A stack of five layers of electrons and holes

Fermions with the Coulomb interaction fill parallel planes, each with density 1/(πr_s²) and a neutralizing background in that plane, with no tunnelling. In Hartree units, we bound the ground-state energy per particle, ε, for d = 5, 8 and 30.

Layer | Height z | Charge | r_s | Flavours | Principal masses
1 | 0 | −1 | 15 | 6 | 5, 10
2 | d | 1 | 15 | 2 | 0.5, 2
3 | 2d | 1 | 10 | 2 | 1, 2
4 | 3d | 1 | 8 | 4 | 5
5 | 4d | 1 | 8 | 2 | 1, 2

Bounds on ε are rounded outwards (lower ones down, upper ones up). Gaps and the trial's gain come from the printed numbers.

A layer with ν flavours has kinetic energy at least t = 1/(ν m r_s²), and its Fermi sea has the exchange energy −8/(3π√ν r_s), with m the masses' geometric mean and exchange reduced by the ellipse. From above, each layer is independently a sea, a polarized sea or a crystal (a polarized determinant of Gaussians on a triangular lattice). Let x be its share of the particles.

Layer | Share x | t | Exchange | Best state | Kinetic | Potential
1 | 64/722 | 0.000105 | −0.0229 | crystal | 0.00300 | −0.07064
2 | 64/722 | 0.00222 | −0.0388 | crystal | 0.00962 | −0.06495
3 | 144/722 | 0.00354 | −0.0596 | crystal | 0.01298 | −0.09742
4 | 225/722 | 0.000781 | −0.0531 | crystal | 0.01024 | −0.13011
5 | 225/722 | 0.00552 | −0.0745 | crystal | 0.02029 | −0.12178
So Σxt = 0.00288 and ε ≤ −0.0967.

From below (Onsager, Lieb–Narnhofer), smear each charge of layer i, and its background, over a ball of radius Rᵢ, and let zᵢⱼ be the layers' distances. By Newton's theorem that can only lower repulsion, and leaves attraction alone if Rᵢ + Rⱼ ≤ zᵢⱼ. The smeared energy is positive, once the self-energies 3x/(5R) are added. A sheet's potential is −2πn|z|, so unsmearing the backgrounds costs xᵢ⟨|zᵢⱼ + h − h′| − zᵢⱼ⟩/r_s,j² for each ordered pair of layers, h and h′ being heights in their balls. Within a layer that's 18xR/(35r_s²). For hollow shells 3/5 and 18/35 become 1/2 and 2/3.

d = 5 | 1 | 2 | 3 | 4 | 5
R | 2.5 | 2.5 | 7.4 | 6.4 | 6.9
R/r_s | 0.17 | 0.17 | 0.74 | 0.80 | 0.86
self-energy | 0.02127 | 0.02127 | 0.01617 | 0.02922 | 0.02710
own background | 0.00051 | 0.00051 | 0.00759 | 0.01603 | 0.01728
Opposite charges about touch for 1–2 (2.5 + 2.5 ≤ 5) and 1–3 (2.5 + 7.4 ≤ 10). The overlap 4–5 (6.4 + 6.9 > 5) costs 0.00458, 3–4 (7.4 + 6.4 > 5) costs 0.00336, 2–3 (2.5 + 7.4 > 5) costs 0.00033 and 3–5 (7.4 + 6.9 > 10) costs 0.00011. So ε ≥ 0.00288 − 0.11503 − 0.04192 − 0.00838, which certifies −0.1625.

d = 8 | 1 | 2 | 3 | 4 | 5
R | 4 | 4 | 8.7 | 7.3 | 7.8
R/r_s | 0.27 | 0.27 | 0.87 | 0.91 | 0.98
self-energy | 0.01330 | 0.01330 | 0.01375 | 0.02561 | 0.02397
own background | 0.00081 | 0.00081 | 0.00892 | 0.01828 | 0.01953
Opposite charges about touch for 1–2 (4 + 4 ≤ 8). The overlap 4–5 (7.3 + 7.8 > 8) costs 0.00144, 3–4 (8.7 + 7.3 > 8) costs 0.00131 and 2–3 (4 + 8.7 > 8) costs 0.00009. The remaining overlap 3–5 costs less than 0.00001. So ε ≥ 0.00288 − 0.08993 − 0.04835 − 0.00285, which certifies −0.1383.

d = 30 | 1 | 2 | 3 | 4 | 5
R | 15 | 15 | 10.8 | 8.6 | 8.6
R/r_s | 1.0 | 1.0 | 1.1 | 1.1 | 1.1
self-energy | 0.00355 | 0.00355 | 0.01108 | 0.02174 | 0.02174
own background | 0.00304 | 0.00304 | 0.01108 | 0.02154 | 0.02154
Opposite charges about touch for 1–2 (15 + 15 ≤ 30). No two layers' balls overlap. So ε ≥ 0.00288 − 0.06166 − 0.06024, which certifies −0.1191.

ε ≥ | d = 5 | d = 8 | d = 30
equal shells | −0.2180 (R = 2.5) | −0.1556 (R = 4) | −0.1264 (R = 7.7)
unequal shells | −0.1612 | −0.1389 | −0.1238
unequal balls | −0.1625 | −0.1383 | −0.1191
best gap/0.0996, the trial's gain over Σxt | 65% | 42% | 22%